Closed-walk bounds for the Γ-matrix Kitaev model on a modulated diamond lattice, K = (1, 1, 2, 3)

Spins 3/2, each with five anticommuting Hermitian matrices Γ that square to 1, sit on an infinite diamond lattice with a periodic pattern of couplings. Its 3D cell has six sites (A1 to A4, B1, B2), and A3(0,−1,0) is A3 shifted by (0,−1,0) cells. Each cell's twelve bonds form four symmetry classes:
class 1, K₁ = 1: A1–A3, A2–A4 (making dimers)
class 2, K₂ = 1: A1–A3(0,−1,0), A2–A4(−1,0,0) (making dimers)
class 3, K₃ = 2: A1–B1, A2–B1(0,−1,0), A3–B2, A4–B2(0,0,1) (making three-site paths)
class 4, K₄ = 3: A1–B1(1,0,0), A2–B1, A3–B2(−1,0,0), A4–B2(0,−1,1) (making three-site paths)
A site uses a different Γ for each of its bonds in H = Σ K ΓᵢΓⱼ. Bound the ground-state energy per site, e, without assuming a flux sector.

Bounds are rounded outwards (lower ones down, upper ones up). Gaps come from the printed bounds.

Kitaev's mapping turns H into free Majorana fermions with conserved bond signs uᵢⱼ = −uⱼᵢ = ±1. For the best signs, e = −⟨|ε|⟩/2, averaged over the eigenvalues ε of Mᵢⱼ = iKuᵢⱼ. Row sums show |ε| ≤ 10. The moments μₙ = ⟨εⁿ⟩ count closed walks, and odd loops cancel against their reverses. Let w₁, w₂, w₃, w₄ be the mean product of iu around these loops, from −1 (π flux) to 1:
w₁: A1–B1–A2–A4–A2(1,0,0)–B1(1,0,0), four hexagons a cell
w₂: A1–A3–A1(0,1,0)–B1(0,1,0)–A2(0,1,0)–B1, four hexagons a cell
w₃: A1–A3(0,−1,0)–B2(0,−1,0)–A3(1,−1,0)–A1(1,0,0)–B1(1,0,0), two hexagons a cell
w₄: A1–A3–B2–A3(1,0,0)–A1(1,0,0)–B1(1,0,0), two hexagons a cell
With ΣK² = 15 at A1 and 26 at B1,
  μ₂ = 56/3
  μ₄ = 620
  μ₆ = 70460/3 + 432w₁ + 192w₂ + 144w₃ + 144w₄
  μ₈ = 2861852/3 + 45504w₁ + 22784w₂ + 16128w₃ + 16128w₄ + 12288v
where −1 ≤ v ≤ 1 averages the 18 further loops a cell that 8 steps can trace.

Cauchy–Schwarz gives e ≥ −√μ₂/2 ≥ −2.1603. An even polynomial that touches t = |ε| from above at 5/2 and 13/2 uses more:
  1643525 + 386364t² − 7248t⁴ + 64t⁶ − 1516320t = (2t − 5)²(2t − 13)²(389 + 72t + 4t²) ≥ 0.
Averaging gives 1516320⟨|ε|⟩ ≤ 17595119/3 + 27648w₁ + 12288w₂ + 9216w₃ + 9216w₄, which is at most 17770223/3, at w₁ = 1, w₂ = 1, w₃ = 1 and w₄ = 1. So e ≥ −17770223/9097920 > −1.9533.

For a trial sector, take u = 1 along each bond as listed, but −1 on A1–B1 and A1–B1(1,0,0), repeated in every cell. Then w₁ = 1, w₂ = 1, w₃ = 1 and w₄ = 1, and this sector has μ₄ = 620 and μ₆ = 73196/3. Hölder's inequality gives e ≤ −√(μ₂³/μ₄)/2 ≤ −1.6194, and polynomials under |ε| of degree 8, 12 and 32 give −1.7460, −1.7963 and −1.8616. An uncertified band sum is −1.8718.

Any even polynomial above |ε| on [0, 10] bounds e from below once every loop is given its worst flux. A linear program picks one of each degree, and Sturm's theorem checks it. The last two columns describe the uncertified optimum, and like the gap they use the loop relations.
degree | loop types | e ≥ | with loop relations | relative gap to −1.8616 | touches at t | w₁, w₂, w₃, w₄
2 | 0 | −2.1603 | −2.1603 | 16% | 4.3 | –
4 | 0 | −2.0776 | −2.0776 | 12% | 3.9, 10.0 | –
6 | 4 | −1.9529 | −1.9529 | 4.9% | 2.5, 6.4 | 1, 1, 1, 1
8 | 10 | −1.9417 | −1.9356 | 4.0% | 2.3, 6.2, 10.0 | 1, 1, 1, 1
10 | 52 | −1.9178 | −1.9014 | 2.1% | 1.7, 5.2, 7.3 | 1, 1, 1, 1
12 | 216 | −1.9163 | −1.8969 | 1.9% | 1.6, 5.1, 7.1, 10.0 | 1, 1, 1, 1
The 6250 loop relations at degree 12 are among the linear inequalities that follow when two loops' signs fix that of a third.

The best lower bound is the table's entry for degree 12 with loop relations, from a separate polynomial that isn't printed. So −1.8969 ≤ e ≤ −1.8616. The 0.0353 between the bounds is too wide for this energy argument to fix the sign of w₁, w₂ or w₃. Only w₁, w₂ and w₃ were tested in this way.